Quantum free energy of a two-particle Fermi–Pasta–Ulam chain at T = 1

With ħ and Boltzmann's constant 1, H = (p_x² + p_y²)/2 + V on the whole plane, and V = 2x² − 2xy + 2y² + x⁴ + y⁴ + (x − y)⁴. Bound F = −T ln Z, where Z = tr e^(−H/T).

Bounds are rounded outwards (lower ones down, upper ones up), and the gaps between them come from the printed numbers, unless stated otherwise.

Expanded, V = 2x⁴ − 4x³y + 6x²y² − 4xy³ + 2y⁴ + 2x² − 2xy + 2y².

Take a Gaussian state centred at 0 with covariances [11/50, 2/25; 2/25, 11/50] in position and [5/3, −1/3; −1/3, 5/3] in momentum. By Wick, ⟨x⁴⟩ = 363/2500, ⟨x³y⟩ = 33/625, ⟨x²y²⟩ = 153/2500, ⟨xy³⟩ = 33/625, ⟨y⁴⟩ = 363/2500, ⟨x²⟩ = 11/50, ⟨xy⟩ = 2/25 and ⟨y²⟩ = 11/50, so ⟨H⟩ = 5/3 + 363/1250 − 132/625 + 459/1250 − 132/625 + 363/1250 + 11/25 − 4/25 + 11/25 = 10921/3750. The covariances' product has eigenvalues (n + ½)² = 7/25, 2/5, and those Bose occupations give the entropy S = Σ[(n + 1)ln(n + 1) − n ln n] ≈ 0.5412. Any state has ⟨H⟩ − TS ≥ F (Gibbs–Bogoliubov), so F ≤ 2.3711.

Oscillator states |n,m⟩ of frequencies 3 and 3 have ⟨H⟩ = (1/3)n² + (2/3)nm + (1/3)m² + (17/6)n + (17/6)m + 8/3, whose lowest values are 2.667, 5.833, 5.833, 9.667, 9.667, 9.667. By Peierls's inequality their Boltzmann factors sum to at most Z, so all those with n, m ≤ 17 together give F ≤ 2.5832.

From below, V = (10/3)x² − (10/3)xy + (10/3)y² − 1/3 + P with P = (x² − 1/3)² + (y² − 1/3)² + (x² − 2xy + y² − 1/3)² ≥ 0. Dropping P lowers every level, and leaves a harmonic well with floor −1/3, Hessian [20/3, −10/3; −10/3, 20/3] and ω² = 10/3, 10. The floor plus Σ T ln(2 sinh(ω/2T)), about −0.33333 + 0.73721 + 1.53789, gives F ≥ 1.9417.

Golden–Thompson, tr e^(A+B) ≤ tr e^A e^B, puts F above its classical value: Z ≤ (T/2π) ∫e^(−V/T). The first factor is 0.15915, and interval arithmetic puts the integral at most 1.1894, so F ≥ 1.6644.

Jensen's inequality for paths about their centroid (Feynman–Hibbs) smears V with variance 1/(12T) = 1/12 into 2x⁴ − 4x³y + 6x²y² − 4xy³ + 2y⁴ + (7/2)x² − 4xy + (7/2)y² + 11/24. The same formula then bounds Z from below, with an integral of at least 0.55215, so F ≤ 2.4319.

Another split, picked for its gap in a larger basis, is V = (26/3)x² − (26/3)xy + (26/3)y² − 25/3 + P with P = (x² − 5/3)² + (y² − 5/3)² + (x² − 2xy + y² − 5/3)². Now keep P, and let Π project on the harmonic well's states of few quanta. The levels of ΠHΠ bound F from above. Replacing P by the smaller PΠ(ΠPΠ)⁻¹ΠP (Bazley–Fox) bounds it from below, and changes only finitely many harmonic levels, so the rest sum exactly. Gaps are relative to the estimated mean energy above V's minimum, Δ ≈ 2.88.
quanta | states | F ≥ | F ≤ | gap/Δ | time
1 | 3 | 0.947 | 2.561 | 56% | <0.01 s
2 | 6 | 2.160 | 2.384 | 7.8% | <0.01 s
4 | 15 | 2.3485 | 2.3510 | 0.087% | <0.01 s
6 | 28 | 2.34969 | 2.34992 | 0.0080% | <0.01 s
8 | 45 | 2.349748 | 2.349762 | 0.00049% | <0.01 s
12 | 91 | 2.3497516 | 2.3497518 | 6.9×10⁻⁶% | 0.03 s
With 15 states the first levels lie in [2.5081, 2.5089], [4.541, 4.545], [6.24, 6.26], [6.837, 6.844], [8.54, 8.57], [8.83, 9.62]. With the first split, 45 states would leave an unrounded gap of 0.0087% of Δ. That split's harmonic bound beats the first row's lower bound.

These are the bounds on F over a range of temperatures, with each simple method's parameters chosen anew.
T | harmonic: F ≥ | classical: F ≥ | 91 states | Gaussian: F ≤ | Peierls: F ≤ | Hibbs: F ≤
2 | 0.702 | 0.923 | [1.368, 1.369] | 1.430 | 1.791 | 1.387
1 | 1.941 | 1.664 | [2.349, 2.350] | 2.372 | 2.584 | 2.432
1/2 | 2.164 | 1.452 | [2.499, 2.500] | 2.515 | 2.665 | 2.940
1/4 | 2.185 | 1.046 | [2.508, 2.509] | 2.521 | 2.665 | 4.663